Weighted clusters for the mixed-spin (1/2, 1) Heisenberg model on a bond-depleted square lattice, J = (1, 0.2)

Spins 1/2 (A sites) and 1 (B sites) sit on an infinite square lattice with 1/4 of its bonds removed. Its 2D cell has eight sites (A1 to A4, B1 to B4), and A3(1,0) is A3 shifted by (1,0) cells. Each cell's twelve bonds form two symmetry classes:
class 1, J₁ = 1: A1–B1, A1–B4, A2–B2, A2–B3, A3–B2, A3–B3, A4–B1, A4–B4 (making squares)
class 2, J₂ = 0.2: A1–A2, A1–A3(1,0), A2–A4(0,1), A3–A4(−1,1) (making squares)
H = Σ J Sᵢ·Sⱼ counts each bond once, with ħ = 1. Bound the ground-state energy per site, e.

Bounds are rounded outwards (lower ones down, upper ones up), and a tiny safety margin can shift even round values. Gaps and percentages come from the printed numbers.

Let c₁, c₂ be the means of ⟨S·S⟩ over each class. Then e = c₁ + 0.1 c₂. Adding angular momenta shows 2c₁ ≥ −3/2 on a two-arm star (A1, B1, B4) and 2c₁ + c₂ ≥ −7/4 on a three-arm star (A1, A2, B1, B4). Multiplying by 0.4 and 0.1 and summing gives e ≥ −0.7750.

Any state bounds e from above. These repeat a unit along the given cell vectors, perhaps with commuting or disjoint gates on top, so that interval arithmetic can evaluate them on the infinite lattice.
optimized unit | repeated by | e ≤
eight unentangled spins | (1,0) (0,1) | −0.525 + 10⁻⁶
eight spins with 12 commuting gates exp(−iθSᶻSᶻ), one a bond, in local axes | (1,0) (0,1) | −0.7083
one 8-site cluster | (1,0) (0,1) | −0.7572
one 8-site cluster joined by one 4-site gate | (1,0) (0,1) | −0.7576

For Anderson's cluster bound, spread one cell's total couplings, 8 for c₁ and 0.8 for c₂, over the matching terms in a cluster, to make an operator W. Averaged over its symmetry copies, ⟨W⟩ = 8e in the ground state, so e ≥ λ/8 for its lowest eigenvalue λ. The weights can be tuned, and other terms added with weights that cancel over equivalent places, since neither changes that average. These are six of 50 clusters tried with tuned weights, each the best trade-off of bound and simplicity in its size range, except V, picked as a weaker contrast:
I, a class-1 bond with two of its four neighbours: A1, B1, A2, B4
II, A1 with its four neighbours and one further site: A1, B1, B4, A4, A2, A3(1,0)
III, a class-1 square with its four neighbours: A1, B1, A4, B4, A2, A2(0,−1), A3(1,0), A3(1,−1)
IV, a class-2 bond with its six neighbours and two further sites: A1, A2, A3(1,0), A4(0,1), B1, B2, B3, B4, A3, A4
V, B1 with its two neighbours and eight further sites: B1, A1, A4, A2, A2(0,−1), A3(1,0), A3(1,−1), A1(0,−1), A4(0,1), B2, B3(0,−1)
VI, a class-2 bond with its six neighbours and four further sites: A1, A2, A3(1,0), A4(0,1), B1, B2, B3, B4, A3, A4, A1(−1,0), A2(0,−1)

The table has certified lower bounds on e, with the number of free weights in brackets. The gap is from a row's best bound to the best trial state's energy, relative to that energy's magnitude, 0.7576.
cluster | sites | bonds by class | equal weights | tuned weights | added pair terms | added four-site terms | gap | seconds
I | 4 | 2+1 | −0.7670 | −0.7670 (1) | none free | none free | 1.2% | <0.1
II | 6 | 4+2 | −0.7650 | −0.7642 (1) | none free | none free | 0.87% | <0.1
III | 8 | 4+4 | −0.7639 | none free | none free | none free | 0.83% | 0.1
IV | 10 | 8+4 | −0.7754 | −0.7623 (5) | −0.7621 (9) | −0.7621 (57) | 0.59% | 1
V | 11 | 4+8 | −1.0197 | −1.0012 (4) | −1.0010 (11) | −1.0010 (77) | 32% | 2
VI | 12 | 8+6 | −0.7710 | −0.7622 (6) | −0.7621 (14) | not run | 0.59% | 4
On IV, tuned weights close 74% of the gap from −0.7754, added pair terms 1.1% and added four-site terms none. The 10 sites of IV beat the 11 of V by 0.2389.

Number the sites of II from 1 to 6. Each row's terms share its weight evenly.
for | terms | equal weight | mean in a ground state of that W | tuned weight
c₁ | 1–2, 1–3 | 4 | −0.745 | 6.8
c₁ | 2–4, 3–4 | 4 | −0.750 | 1.2
c₂ | 1–5, 1–6 | 0.8 | −0.173 | 0.8
For total Sᶻ = 0, 1, 2, 3, 4, W's lowest levels are −6.1132, −6.1132, −6.1132, −4.6968, 4.2000. With these rounded weights, interval Cholesky factorization proves W ≥ −6.1133, so e ≥ −0.7642.

The best lower bound is the table's entry for IV with added pair terms, whose certificate isn't printed. So −0.7621 ≤ e ≤ −0.7576, which is 0.2326 to 0.2371 below the unentangled state's −0.525. Quantum Monte Carlo on 800 sites at temperature 1/120 (after a run at 1/20 came out above the upper bound) gives an uncertified −0.7584 ± 0.0001, 82% of the way from the lower bound to the upper.
uncertified mean | optimum of cluster IV | best trial state | difference × coefficient in e
c₁ | −0.7484 | −0.7488 | −0.0004
c₂ | −0.1361 | −0.0882 | 0.0048
The last column adds up to 0.0044, which differs from cluster IV's gap of 0.0045 owing to rounding.

Retuning cluster IV, without added terms, at other values of J₂ gives these bounds, beside its uncertified means:
J₂ | e ≥ | c₁ | c₂
−0.4 | −0.7708 | −0.74 | 0.14
−0.2 | −0.7586 | −0.75 | 0.11
0 | −0.7501 | −0.75 | −0.01
0.4 | −0.7778 | −0.74 | −0.17
0.6 | −0.7968 | −0.73 | −0.21
1 | −0.8449 | −0.71 | −0.27
Used as a trial state at another J₂, the original ground state has energy e + (0.5 c₂)(J₂ − 0.2), which can't be below that row's bound. Since e ≤ −0.7576, J₂ = 0.6 gives c₂ ≥ (−0.7968 + 0.7576)/0.2 ≥ −0.196 and J₂ = 0 gives c₂ ≤ (−0.7501 + 0.7576)/(−0.1) ≤ −0.075.